Order of two Bloch levels at Γ in a body-centred orthorhombic lattice with space group Imma

A particle in the infinite continuum has H = −∇² + V, with

V = 0.5 C₁ + 0.8 C₂
C₁ = cos x cos z
C₂ = cos 2x sin y sin z

The coordinates are the phases bᵢ·r of the conventional cell's reciprocal basis, so ∇² = ∂x² + 0.75∂y² + 1.25∂z², with energies in units of ħ²b₁²/2m. Reciprocal vectors G = (h, j, l) have integer entries with h + j + l even, and |G|² = h² + 0.75j² + 1.25l².

At Bloch vector k = (0, 0, 0), sector A is even under (x, y, z) → (x, −y + π, z), and odd under (−x, y, z) and (x, y + π, −z). Sector B is odd under (−x, y, z), (x, −y + π, z) and (x, y + π, −z). Bound their lowest levels, E_A and E_B, and Δ = E_B − E_A.

Bounds are rounded outwards (lower ones down, upper ones up). Percentages and bounds on Δ come from the printed numbers.

Term by term V ≥ −(0.5×1 + 0.8×1) = −1.3, and subdividing the cell proves V ≥ v = −0.944.

Sector A has symmetrized waves of kinetic energy 1.75, 2.25, 5.25, …, of which ten are needed.

function | kinetic energy t | mean square
f₁ = sin x sin y | 1.75 | 1/4
f₂ = sin x sin z | 2.25 | 1/4
f₃ = sin x cos 2y sin z | 5.25 | 1/8
f₄ = sin 2x sin y cos z | 6 | 1/8
f₅ = sin x sin y cos 2z | 6.75 | 1/8
f₆ = sin 2x sin 2z | 9 | 1/4
f₇ = sin 3x sin y | 9.75 | 1/4
f₈ = sin 3x sin z | 10.25 | 1/4
f₉ = sin 3x cos 2y sin z | 13.25 | 1/8
f₁₀ = sin 3x sin y cos 2z | 14.75 | 1/8

C₁f₁ = (1/2) f₄
C₂f₁ = −(1/4) f₂ + (1/4) f₃ + (1/4) f₈ − (1/4) f₉
Vf₁ = −0.2 f₂ + 0.2 f₃ + 0.25 f₄ + 0.2 f₈ − 0.2 f₉
C₁f₂ = (1/4) f₆
C₂f₂ = −(1/4) f₁ + (1/4) f₅ + (1/4) f₇ − (1/4) f₁₀
Vf₂ = −0.2 f₁ + 0.2 f₅ + 0.125 f₆ + 0.2 f₇ − 0.2 f₁₀

So f₁ has energy θ = 1.75, and squared couplings (after normalization) w₂ = 0.2² = 0.04, w₃ = 0.2²/2 = 0.02, w₄ = 0.25²/2 = 0.03125, w₈ = 0.2² = 0.04 and w₉ = 0.2²/2 = 0.02. Orthogonal to f₁ and f₂, H ≥ t + v ≥ 5.25 − 0.944 = 4.306. So E = 1.656 is a lower bound if the Schur complement of H − E on f₁ and f₂ is nonnegative. Each other function lowers that by at most the product of its couplings over t + v − E, which leaves 1/4 × [[a, b], [b, c]], with
a = 0.094 − 0.02/2.65 − 0.03125/3.4 − 0.04/7.65 − 0.02/10.65 ≥ 0.0701
c = 0.594 − 0.02/4.15 − 0.015625/6.4 − 0.04/7.15 − 0.02/12.15 ≥ 0.5794
b = −0.2
As a > 0 and ac ≥ b², E_A ≥ 1.656. From above, f₁ + u f₂ has energy (1.75 − 0.4 u + 2.25 u²)/(1 + u²), and u = 0.35 gives E_A ≤ 1.680.

Sector B starts at t = 1.75, 5.25, 6, …, of which eight are needed.

function | t | mean square
g₁ = sin x cos y | 1.75 | 1/4
g₂ = sin x sin 2y sin z | 5.25 | 1/8
g₃ = sin 2x cos y cos z | 6 | 1/8
g₄ = sin x cos y cos 2z | 6.75 | 1/8
g₅ = sin 3x cos y | 9.75 | 1/4
g₆ = sin 3x sin 2y sin z | 13.25 | 1/8
g₇ = sin 3x cos y cos 2z | 14.75 | 1/8
g₈ = sin 4x sin 2y sin 2z | 24 | 1/8

C₁g₁ = (1/2) g₃
C₂g₁ = −(1/4) g₂ + (1/4) g₆
Vg₁ = −0.2 g₂ + 0.25 g₃ + 0.2 g₆
C₁g₃ = (1/4) g₁ + (1/4) g₄ + (1/4) g₅ + (1/4) g₇
C₂g₃ = (1/8) g₈
Vg₃ = 0.125 g₁ + 0.125 g₄ + 0.125 g₅ + 0.125 g₇ + 0.1 g₈

Here θ = 1.75, and w₂ = 0.2²/2 = 0.02, w₃ = 0.25²/2 = 0.03125 and w₆ = 0.2²/2 = 0.02. Keeping g₁ and g₃, with E = 1.7329 below 5.25 − 0.944:
a = 0.0171 − 0.02/2.5731 − 0.02/10.5731 ≥ 0.00743
c = 2.13355 − 0.0078125/4.0731 − 0.015625/7.0731 − 0.0078125/12.0731 − 0.005/21.3231 ≥ 2.12854
b = 0.125
As a > 0 and ac ≥ b², E_B ≥ 1.7329. From above, g₁ + u g₃ has energy (1.75 + 0.25 u + 3 u²)/(1 + 0.5 u²), and u = −0.059 gives E_B ≤ 1.7427.

So far 0.0529 ≤ Δ ≤ 0.0867, which already puts A lower. Now let P project on a sector's n functions of least kinetic energy, listed above or not. Ritz's upper bound ignores the rest. Schur's lower bound keeps the couplings to them, but lowers V to −0.944 among them. Aronszajn's lowers W = V + 0.944 ≥ 0 to WP(PWP)⁻¹PW, and also bounds the second level, which Temple's inequality needs.

sector | n | Ritz (upper) | Schur | Aronszajn | Temple | (upper − best lower)/splitting | time
A | 1 | 1.75 | 1.22 | 1.26 | −0.86 | 663% | 4 ms
A | 3 | 1.675 | 1.658 | 1.658 | 1.526 | 23% | 4 ms
A | 7 | 1.6678 | 1.6605 | 1.6606 | 1.5718 | 9.7% | 4 ms
A | 16 | 1.661319 | 1.661307 | 1.661307 | 1.660984 | 0.016% | 5 ms
A | 36 | 1.6613088 | 1.6613075 | 1.6613075 | 1.6612590 | 0.0018% | 7 ms
B | 1 | 1.750 | 1.730 | 1.731 | 1.722 | 26% | 3 ms
B | 3 | 1.7370 | 1.7350 | 1.7350 | 1.7311 | 2.7% | 4 ms
B | 8 | 1.7370 | 1.7350 | 1.7350 | 1.7312 | 2.7% | 4 ms
B | 18 | 1.7352225 | 1.7352205 | 1.7352206 | 1.7352106 | 0.0026% | 5 ms
B | 40 | 1.73522072 | 1.73522067 | 1.73522067 | 1.73522027 | 6.8×10⁻⁵% | 7 ms

Hence 0.07391187 ≤ Δ ≤ 0.07391322, and A is lower. Among all the levels at this k (uncertified), E_A is band 4 and E_B is band 5.

First-order perturbation theory gives Δ = 0, missing the splitting. Second order gives 1.75 − 0.04/0.5 − 0.02/3.5 − 0.03125/4.25 − 0.04/8.5 − 0.02/11.5 ≈ 1.6504878 for A, which is provably too low, by about 15% of |Δ|. For B it gives 1.75 − 0.02/3.5 − 0.03125/4.25 − 0.02/11.5 ≈ 1.7351936, which is provably too low, by about 0.037% of |Δ|.

Against E_B ≈ 1.735221, at n = 8 the Ritz value, 1.736968, is 0.001747 too high and the Schur bound, 1.735066, is 0.000155 too low. The omitted part of the state has mean kinetic energy 13 and mean potential −0.02 (uncertified), where the bound assumes −0.944. Giving every omitted function the least of their kinetic energies, 12.75, makes the Schur bound 1.734969, which multiplies its error by 1.6. Using the floor −1.3 instead makes the Schur bound 1.735000, which multiplies its error by 1.4.